How small can Cf⁵⁺ be?

The californium ion Cf⁵⁺ has 93 electrons and a fixed nucleus, with H = Σᵢ(−½∇ᵢ² − 98/rᵢ) + W (continuum, nonrelativistic, atomic units), where W sums 1/rᵢⱼ over 4278 pairs. What do bounds on energies prove about ⟨Σrᵢ⟩, ⟨Σrᵢ²⟩ and ⟨Σ1/rᵢ²⟩ in an exact ground state, of energy E?

Bounds are rounded outwards (lower ones down, upper ones up), as are the two percentages that pin ⟨Σ1/rᵢ²⟩. The gap and percentages come from the printed numbers.

The Hartree–Fock determinant [Rn] 5f⁷ ⁸S° gives E ≤ −29812. So for an observable A and any number t, a lower bound L on H + tA gives, in the ground state, t⟨A⟩ ≥ L − E ≥ L + 29812. Smearing the 93 electrons to Gaussians of width s lowers their repulsion, and their difference from a screening charge (charges q shaped like exp(−r²/a²)) has a positive Coulomb energy. Dropping that square gives Onsager's inequality W ≥ Σᵢu(rᵢ) − D, with u(r) = maxₛ[Σq erf(r/√(a² + s²))/r − 1/(√(2π)s)] and D = ΣΣqq′/√(π(a² + a′²)). That leaves independent electrons, whose lowest levels we add up. At t = 0, (q, a) = (3.6, 0.021), (14.4, 0.077), (37.1, 0.23), (37, 0.74) gives D ≤ 11326.78 (the unrounded sum of self-energies near 246, 1074, 2387, 738 and cross terms near 733, 653, 203, 2485, 808, 1999). At a few radii, with one term for each Gaussian and the smeared electron's self-energy last, adding the terms as rounded:

r | best s | u(r) | screened charge 98 − ru
0.01 | 0.011 | 162 + 208 + 182 + 56 − 36 = 572 | 92.3
0.03 | 0.016 | 107 + 197 + 181 + 56 − 25 = 516 | 82.5
0.1 | 0.035 | 36.0 + 130.4 + 169.4 + 56.0 − 11.4 = 380.4 | 60.0
0.3 | 0.082 | 12.0 + 48.0 + 113.5 + 53.2 − 4.9 = 221.8 | 31.5
1 | 0.28 | 3.60 + 14.40 + 37.10 + 34.27 − 1.42 = 87.95 | 10.1
3 | 1.2 | 1.20 + 4.80 + 12.36 + 12.30 − 0.33 = 30.33 | 7.0

Lower bounds on the filled levels of −½∇² − 98/r + u are 1s² −4245.81, 2s² −753.73, 2p⁶ −733.08, 3s² −197.47, 3p⁶ −186.70, 3d¹⁰ −166.05, 4s² −54.16, 4p⁶ −48.96, 4d¹⁰ −39.08, 4f¹⁴ −25.20, 5s² −14.06, 5p⁶ −11.90, 5d¹⁰ −8.02, 6s² −3.98, 5f⁷ −3.34, 6p⁶ −3.34, so E ≥ −18949.98 − 11326.78 ≥ −30277. That gap, 465 or 1.6% of the upper bound's size, gets divided by t, so t can't be small, while a large t distorts the atom.

The virial theorem puts the kinetic energy at T ≤ 30277. Hardy's inequality gives ⟨Σ1/rᵢ²⟩ ≤ 8T ≤ 242216. Filling oscillator shells, 2 × 1.5 + 6 × 2.5 + 12 × 3.5 + 20 × 4.5 + 30 × 5.5 + 23 × 6.5 = 464.5, gives ⟨Σrᵢ²⟩ ≥ 464.5²/2T ≥ 3.5. Filling hydrogenic ones gives ⟨Σ1/rᵢ⟩ ≤ 2√((2/2 + 8/8 + 18/18 + 32/32 + 33/50)T) ≤ 752, so ⟨Σrᵢ⟩ ≥ 93²/752 ≥ 11.5. Adding tA to the one-electron potential, and refitting the screening, gives, around the best t:

A | t | L | ⟨A⟩
Σ1/rᵢ² | −0.02 | −31403 | ≤ 79550
Σ1/rᵢ² | −0.05 | −33599 | ≤ 75740
Σ1/rᵢ² | −0.1 | −40777 | ≤ 109650
Σ1/rᵢ² | 0.03 | −28901 | ≥ 30366
Σ1/rᵢ² | 0.07 | −27448 | ≥ 33771
Σ1/rᵢ² | 0.15 | −25301 | ≥ 30073
Σrᵢ | 70 | −27894 | ≥ 27.4
Σrᵢ | 150 | −25583 | ≥ 28.1
Σrᵢ | 300 | −21725 | ≥ 26.9
Σrᵢ² | 70 | −29008 | ≥ 11.4
Σrᵢ² | 150 | −27986 | ≥ 12.1
Σrᵢ² | 300 | −26458 | ≥ 11.1

With the term 150r², (q, a) = (2.3, 0.017), (8.1, 0.052), (24.5, 0.14), (58, 0.37) gives D ≤ 14177.95 and, per electron, the lower bounds 1s² −4192.22, 2s² −702.93, 2p⁶ −681.75, 3s² −150.33, 3p⁶ −139.34, 3d¹⁰ −118.12, 4s² −5.94, 4p⁶ −0.78, 4d¹⁰ 8.93, 4f¹⁴ 22.10, 5s² 52.67, 5p⁶ 55.25, 5d¹⁰ 59.79, 5f¹⁴ 64.82, 5g 66.46, so H + tA ≥ −13807.88 − 14177.95 ≥ −27986. Hence ⟨Σrᵢ²⟩ ≥ (−27986 + 29812)/150 ≥ 12.1. Compared with t = 0, this filling has 7 more in 5f and 1 more in 5g, with 2 fewer in 6s and 6 fewer in 6p.

With the term 150r, (q, a) = (2.3, 0.017), (8.9, 0.053), (27.8, 0.15), (54, 0.38) gives D ≤ 14413.21 and, per electron, the lower bounds 1s² −4181.39, 2s² −687.31, 2p⁶ −667.02, 3s² −126.86, 3p⁶ −116.56, 3d¹⁰ −96.98, 4s² 26.02, 4p⁶ 30.95, 4d¹⁰ 40.13, 4f¹⁴ 52.37, 5s² 86.59, 5p⁶ 89.06, 5d¹⁰ 93.41, 5f¹⁴ 98.41, 5g 101.52, so H + tA ≥ −11169.28 − 14413.21 ≥ −25583. Hence ⟨Σrᵢ⟩ ≥ (−25583 + 29812)/150 ≥ 28.1.

The term −0.05/r² lowers the effective l of s states to √(¼ − 0.1) − ½ = −0.11. Then (q, a) = (3.4, 0.018), (14.6, 0.073), (37.7, 0.23), (36.1, 0.74) gives D ≤ 11503.36 and, per electron, the lower bounds 1s² −5514.92, 2s² −881.50, 2p⁶ −762.96, 3s² −226.39, 3p⁶ −193.12, 3d¹⁰ −168.43, 4s² −62.09, 4p⁶ −50.65, 4d¹⁰ −39.67, 4f¹⁴ −25.40, 5s² −16.50, 5p⁶ −12.57, 5d¹⁰ −8.38, 6s² −4.63, 5f⁷ −3.61, 6p⁶ −3.61, so H + tA ≥ −22095.19 − 11503.36 ≥ −33599. Hence ⟨Σ1/rᵢ²⟩ ≤ (−33599 + 29812)/(−0.05) ≤ 75740.

For comparison, per electron in the determinant's (not canonical) orbitals:

subshell | ⟨1/r²⟩ | ⟨r⟩ | ⟨r²⟩
1s | 19026 | 0.0154 | 0.000318
2s | 2169 | 0.0643 | 0.00485
2p | 725 | 0.0542 | 0.00355
3s | 515 | 0.159 | 0.0289
3p | 173 | 0.151 | 0.0263
3d | 102 | 0.130 | 0.0198
4s | 144 | 0.336 | 0.127
4p | 48.2 | 0.334 | 0.126
4d | 27.3 | 0.328 | 0.123
4f | 17.2 | 0.310 | 0.111
5s | 39.0 | 0.679 | 0.514
5p | 12.8 | 0.704 | 0.554
5d | 6.50 | 0.769 | 0.669
5f | 2.94 | 0.967 | 1.09
6s | 7.90 | 1.47 | 2.40
6p | 2.47 | 1.60 | 2.84
sum over all 93 | 51190 | 45.9 | 44.8

So ⟨Σ1/rᵢ²⟩, of which 1s supplies 74%, is pinned between 65% and 148% of the determinant's value. The bound on ⟨Σrᵢ⟩ reaches 61% (from T alone, 25%), and that on ⟨Σrᵢ²⟩, of which 6p supplies 38%, reaches 27% (from T alone, 7.8%). Neither gets an upper bound, since for t < 0 the energy is unbounded below.